The mixture A₅B₂C₂ in a one-dimensional trap, with contact forces

Five bosons A of mass 2, two bosons B of mass 1 and two bosons C of mass 1 move in ℝ, each with p²/2m + ½mx² (ħ = ω = 1). A pair at distance r has V = 0 for AA, V = −0.3δ(r) for AB, V = −0.3δ(r) for AC, V = 0.2δ(r) for BB, V = 0.4δ(r) for BC and V = 0.1δ(r) for CC. E is the ground-state energy.

Bounds, including those on the pairs' levels, are rounded outwards (lower ones down, upper ones up). The gap and percentages come from the printed numbers.

The total mass is 10 + 2 + 2 = 14. Post's identity makes H − 1/2 a sum of pair terms ½wp² + ½kr² + V, with k = mm′/14 and w = (m + m′)²/(14mm′). For gδ(r) the lowest level is η√(wk), where 2Γ(¾ − η/2)/Γ(¼ − η/2) = −γ and γ = g/(w³k)^¼.
pair | number | k | w | √(wk) | γ | η | level ≥
AA | 10 | 2/7 | 2/7 | 0.2857 | 0 | 0.5000 | 0.1428
AB | 10 | 1/7 | 9/28 | 0.21429 | −1.143095 | −0.51890 | −0.1112
AC | 10 | 1/7 | 9/28 | 0.21429 | −1.143095 | −0.51890 | −0.1112
BB | 1 | 1/14 | 2/7 | 0.1429 | 0.9899 | 0.8901 | 0.1271
BC | 4 | 1/14 | 2/7 | 0.1429 | 1.980 | 1.0811 | 0.1544
CC | 1 | 1/14 | 2/7 | 0.1429 | 0.4950 | 0.7316 | 0.1045
So E ≥ 0.5 + 10 × 0.1428 − 10 × 0.1112 − 10 × 0.1112 + 0.1271 + 4 × 0.1544 + 0.1045 = 0.5532.

The internal kinetic energy of A₅, B₂ and C₂ can be reshared, since any normalized mix of pᵢ − P/N, pⱼ − P′/N′ and two species' relative momentum is conjugate to r, with P and P′ their total momenta. A share s from N bosons of total mass M gives like pairs w = 4s/M, and n unlike pairs √w = Σ√(s(N − 1)²/Mn) + √((M + M′)²/14MM′n). A gives 0.293 (was 5/7) to AA, 0.355 (was 1/7) to AB and 0.352 (was 1/7) to AC; B gives 0.878 (was 5/7) to AB, 0.054 (was 1/7) to BB and 0.068 (was 1/7) to BC; C gives 0.894 (was 5/7) to AC, 0.069 (was 1/7) to BC and 0.037 (was 1/7) to CC (0.11 s to optimize).
pair | w, rounded down | √(wk) | γ | η | level ≥
AA | 0.293 × 2/5 ≥ 0.11720 | 0.18299 | 0 | 0.50000 | 0.0914
AB | [√(0.355 × 4/25) + √(0.878 × 1/20) + √(9/175)]² ≥ 0.45512 | 0.2550 | −0.88065 | −0.2074 | −0.0529
AC | [√(0.352 × 4/25) + √(0.894 × 1/20) + √(9/175)]² ≥ 0.45632 | 0.2553 | −0.8789 | −0.2055 | −0.0525
BB | 0.054 × 2 ≥ 0.10800 | 0.08783 | 2.0535 | 1.0911 | 0.0958
BC | [√(0.068 × 1/8) + √(0.069 × 1/8) + √(1/14)]² ≥ 0.20460 | 0.1209 | 2.5434 | 1.1478 | 0.1387
CC | 0.037 × 2 ≥ 0.074000 | 0.07270 | 1.3634 | 0.9772 | 0.0710
Now E ≥ 0.5 + 10 × 0.0914 − 10 × 0.0529 − 10 × 0.0525 + 0.0958 + 4 × 0.1387 + 0.0710 = 1.0816.

From above take exp(−½Σar²), with a = 0.3 for AA, 0.25 for AB, 0.25 for AC, 0.041 for BB, −0.0027 for BC and 0.063 for CC. A pair has ⟨r²⟩ = (1/2)R and ⟨δ⟩ = 1/√(πR), where R is its resistance in a network of conductances a. Modes within A have stiffness 5 × 0.3 + 2 × 0.25 + 2 × 0.25 = 2.5, within B have stiffness 5 × 0.25 + 2 × 0.041 − 2 × 0.0027 = 1.3266 and within C have stiffness 5 × 0.25 − 2 × 0.0027 + 2 × 0.063 = 1.3706. Energies are rounded up.
pair | R | (1/4)a(1/m + 1/m′) | (1/4)kR | ⟨V⟩ | all such pairs
AA | 2/2.5 ≈ 0.8000 | 0.0750 | 0.0572 | 0 | 1.3220
AB | (4/5)/2.5 + (1/2)/1.3266 + 1/2.489 ≈ 1.099 | 0.0938 | 0.0393 | −0.1614 | −0.2830
AC | (4/5)/2.5 + (1/2)/1.3706 + 1/2.489 ≈ 1.087 | 0.0938 | 0.0389 | −0.1623 | −0.2960
BB | 2/1.3266 ≈ 1.508 | 0.0205 | 0.0270 | 0.0919 | 0.1394
BC | (1/2)/1.3266 + (1/2)/1.3706 + 1/1.239 ≈ 1.549 | −0.0013 | 0.0277 | 0.1814 | 0.8312
CC | 2/1.3706 ≈ 1.459 | 0.0315 | 0.0261 | 0.0468 | 0.1044
With the centre of mass, E ≤ 2.3180.

So 1.0816 ≤ E ≤ 2.3180. The gap 1.2364 is 30% of the trial state's Σ|⟨V⟩| = 4.10, and resharing closed 30% of Post's. Gaussians of the unrounded widths overshoot the reshared levels by totals of 0.0243 for AA, 0.3436 for AB, 0.3409 for AC, 0.0410 for BB, 0.4137 for BC and 0.0146 for CC, leaving 0.0583 for the trial state's extra kinetic energy and rounding. Attraction wins, as E is below the free 4.5.

Changing only AB gives:
V for AB | A's share to AB | Post | reshared | upper
0.3δ(r) | 0.102 | 3.654 | 3.975 | 4.930
−0.15δ(r) | 0.196 | 1.867 | 2.195 | 3.075
−0.6δ(r) | 0.647 | −3.838 | −1.770 | 0.484